Borromean windows of ABCD and its parts, in soft-core wells

Particles move in the three-dimensional continuum at zero total momentum, with H = Σkᵢpᵢ² + gΣxᵢⱼ v(rᵢⱼ), p = −i∇ and v(r) = 4 exp(−(r/0.3)²) − exp(−r²). Here k = ħ²/2m is 1/5 for A, 1/10 for B, 1 for C and 1 for D, and x is 1 for AB, 3.4 for AC, 2.8 for AD, 3.7 for BC, 2.9 for BD and 3.3 for CD. For ABC, ABD, ACD, BCD and ABCD, numbered as written, bound the critical g above which H has negative spectrum. Which can be bound while none of their parts is?

Bounds are rounded outwards (lower ones down, upper ones up), which can only narrow a proved window. The table's ratios come from the printed bounds, and are also rounded outwards.

Counting nodes at zero energy shows that p² + gv first binds at g₀ ∈ [3.2572, 3.2573]. So a pair binds at g₀(kᵢ + kⱼ)/x, which is in [0.977, 0.978] for AB, [1.149, 1.150] for AC, [1.395, 1.396] for AD, [0.968, 0.969] for BC, [1.235, 1.236] for BD and [1.974, 1.975] for CD.
If the kinetic energy T is at least Σaᵢⱼpᵢⱼ², with each pᵢⱼ conjugate to rᵢⱼ, then H ≥ 0 for g ≤ g₀ min(a/x). The naive shares (kᵢ + kⱼ)/(number of bodies − 1) drop each pair's overall motion, and Hall and Post's (kᵢ + kⱼ)(mᵢ + mⱼ)/Σm do not. Better still, take a simplex with squared edges Dᵢⱼ, put (Dⱼₗ − Dᵢₗ)/2Dᵢⱼ of each spectator's pₗ into pᵢⱼ, match T whenever pᵢ = −pⱼ and the rest vanish, and tune D until a is nearly proportional to x. Shares and their equations are exact rationals, used unrounded, and decimals of a/x are rounded down. In the other direction, a trial state has negative energy above g = ⟨T⟩/⟨−Σxv⟩.

ABC. For AB, AC and BC, the naive a/x = (3/20, 3/17, 0.1486) gives 0.484, and Hall and Post's (9/32, 0.1323, 0.2043) gives only 0.430. Edges D₁₂ = 43, D₁₃ = 85 and D₂₃ = 76 give p₁₂ = (p₁ − p₂)/2 − (9/86)p₃, p₁₃ = (p₁ − p₃)/2 + (33/170)p₂ and p₂₃ = (p₂ − p₃)/2 + (21/76)p₁. Matching needs
a₁₂ + 0.0936 a₁₃ + 0.0500 a₂₃ ≈ 0.3
0.3656 a₁₂ + a₁₃ + 0.6027 a₂₃ ≈ 1.2
0.1563 a₁₂ + 0.4818 a₁₃ + a₂₃ ≈ 1.1
so T ≈ 0.1992 p₁₂² + 0.6806 p₁₃² + 0.7409 p₂₃². Now a/x ≥ (0.1992, 0.2001, 0.2002), and nothing binds up to 0.648.

ABD. For AB, AD and BD, the naive a/x = (3/20, 3/14, 0.1896) gives 0.488, and Hall and Post's (9/32, 0.1607, 0.2607) gives 0.523. Edges D₁₂ = 33, D₁₃ = 79 and D₂₃ = 73 give p₁₂ = (p₁ − p₂)/2 − (1/11)p₃, p₁₃ = (p₁ − p₃)/2 + (20/79)p₂ and p₂₃ = (p₂ − p₃)/2 + (23/73)p₁. Matching needs
a₁₂ + 0.0609 a₁₃ + 0.0342 a₂₃ ≈ 0.3
0.3492 a₁₂ + a₁₃ + 0.6643 a₂₃ ≈ 1.2
0.1674 a₁₂ + 0.5673 a₁₃ + a₂₃ ≈ 1.1
so T ≈ 0.2362 p₁₂² + 0.6628 p₁₃² + 0.6845 p₂₃². Now a/x ≥ (0.2362, 0.2367, 0.2360), and nothing binds up to 0.768.

ACD. For AC, AD and CD, the naive a/x = (3/17, 3/14, 10/33) gives 0.574, and Hall and Post's (0.3025, 18/49, 0.1731) gives only 0.563. Edges D₁₂ = 32, D₁₃ = 40 and D₂₃ = 55 give p₁₂ = (p₁ − p₂)/2 + (15/64)p₃, p₁₃ = (p₁ − p₃)/2 + (23/80)p₂ and p₂₃ = (p₂ − p₃)/2 + (4/55)p₁. Matching needs
a₁₂ + 0.0452 a₁₃ + 0.1826 a₂₃ ≈ 1.2
0.0706 a₁₂ + a₁₃ + 0.3280 a₂₃ ≈ 1.2
0.5393 a₁₂ + 0.6202 a₁₃ + a₂₃ ≈ 2
so T ≈ 0.9876 p₁₂² + 0.8147 p₁₃² + 0.9621 p₂₃². Now a/x ≥ (0.2904, 0.2909, 0.2915), and nothing binds up to 0.945.

BCD. For BC, BD and CD, the naive a/x = (0.1486, 0.1896, 10/33) gives 0.484, and Hall and Post's (0.2725, 0.3477, 0.1010) gives only 0.328. Edges D₁₂ = 39, D₁₃ = 56 and D₂₃ = 79 give p₁₂ = (p₁ − p₂)/2 + (23/78)p₃, p₁₃ = (p₁ − p₃)/2 + (5/14)p₂ and p₂₃ = (p₂ − p₃)/2 + (17/158)p₁. Matching needs
a₁₂ + (1/49) a₁₃ + 0.1540 a₂₃ ≈ 1.1
0.0421 a₁₂ + a₁₃ + 0.3692 a₂₃ ≈ 1.1
0.6318 a₁₂ + (36/49) a₁₃ + a₂₃ ≈ 2
so T ≈ 0.9541 p₁₂² + 0.7465 p₁₃² + 0.8487 p₂₃². Now a/x ≥ (0.2578, 0.2574, 0.2571), and nothing binds up to 0.837.

ABCD. For AB, AC, AD, BC, BD and CD, the naive a/x = (1/10, 2/17, 1/7, 0.09909, 0.1264, 0.2020) gives 0.322, and Hall and Post's (9/34, 0.1245, 0.1512, 0.1923, 0.2454, 0.07130) gives only 0.232. Edges D₁₂ = 87, D₁₃ = 177, D₁₄ = 240, D₂₃ = 159, D₂₄ = 223 and D₃₄ = 315 give p₁₂ = (p₁ − p₂)/2 − (3/29)p₃ − (17/174)p₄, p₁₃ = (p₁ − p₃)/2 + (12/59)p₂ + (25/118)p₄, p₁₄ = (p₁ − p₄)/2 + (17/60)p₂ + (23/80)p₃, p₂₃ = (p₂ − p₃)/2 + (15/53)p₁ + (46/159)p₄, p₂₄ = (p₂ − p₄)/2 + (153/446)p₁ + (78/223)p₃ and p₃₄ = (p₃ − p₄)/2 + (1/10)p₁ + (32/315)p₂. Matching needs
a₁₂ + 0.0880 a₁₃ + 0.0469 a₁₄ + 0.0471 a₂₃ + 0.0246 a₂₄ + (2.5×10⁻⁶) a₃₄ ≈ 0.3
0.3641 a₁₂ + a₁₃ + 0.0452 a₁₄ + 0.6131 a₂₃ + (4.5×10⁻⁵) a₂₄ + (4/25) a₃₄ ≈ 1.2
0.3572 a₁₂ + 0.0830 a₁₃ + a₁₄ + (4.0×10⁻⁵) a₂₃ + 0.7107 a₂₄ + (9/25) a₃₄ ≈ 1.2
0.1573 a₁₂ + 0.4948 a₁₃ + (1.7×10⁻⁵) a₁₄ + a₂₃ + 0.0226 a₂₄ + 0.1587 a₃₄ ≈ 1.1
0.1618 a₁₂ + (7.2×10⁻⁵) a₁₃ + 0.6136 a₁₄ + 0.0444 a₂₃ + a₂₄ + 0.3619 a₃₄ ≈ 1.1
(3.3×10⁻⁵) a₁₂ + 0.5068 a₁₃ + 0.6202 a₁₄ + 0.6230 a₂₃ + 0.7221 a₂₄ + a₃₄ ≈ 2
so T ≈ 0.1785 p₁₂² + 0.6104 p₁₃² + 0.5049 p₁₄² + 0.6647 p₂₃² + 0.5186 p₂₄² + 0.5889 p₃₄². Now a/x ≥ (0.1785, 0.1795, 0.1803, 0.1796, 0.1788, 0.1784), and nothing binds up to 0.581.

Sums of correlated Gaussians (their number and time in brackets) give upper bounds. A cluster also has negative spectrum once any part of it does, which gives the better upper bound 0.969 for BCD (from BC). The last column is the critical g relative to the g at which one of the cluster's pairs first binds, so it is at most 1.
cluster | critical g ≥ | ≤, small basis | ≤, large basis | ratio
ABC | 0.648 | 0.793 (8, 0.06 s) | 0.778 (32, 0.4 s) | [0.668, 0.804]
ABD | 0.768 | 0.936 (8, 0.07 s) | 0.916 (32, 0.3 s) | [0.785, 0.938]
ACD | 0.945 | 1.149 (8, 0.07 s) | 1.118 (32, 0.4 s) | [0.821, 0.974]
BCD | 0.837 | 1.013 (8, 0.08 s) | 0.979 (32, 0.4 s) | [0.863, 1.000]
ABCD | 0.581 | 0.751 (10, 0.1 s) | 0.734 (48, 1.3 s) | [0.599, 0.759]
ABC is bound with no bound part for 0.778 < g ≤ 0.968. ABD is bound with no bound part for 0.916 < g ≤ 0.977. ACD is bound with no bound part for 1.118 < g ≤ 1.149. For BCD no window below the pair's 0.968 is proved. ABCD has negative spectrum before any pair does, but ABC is only excluded up to 0.648, so which of them binds first is undecided.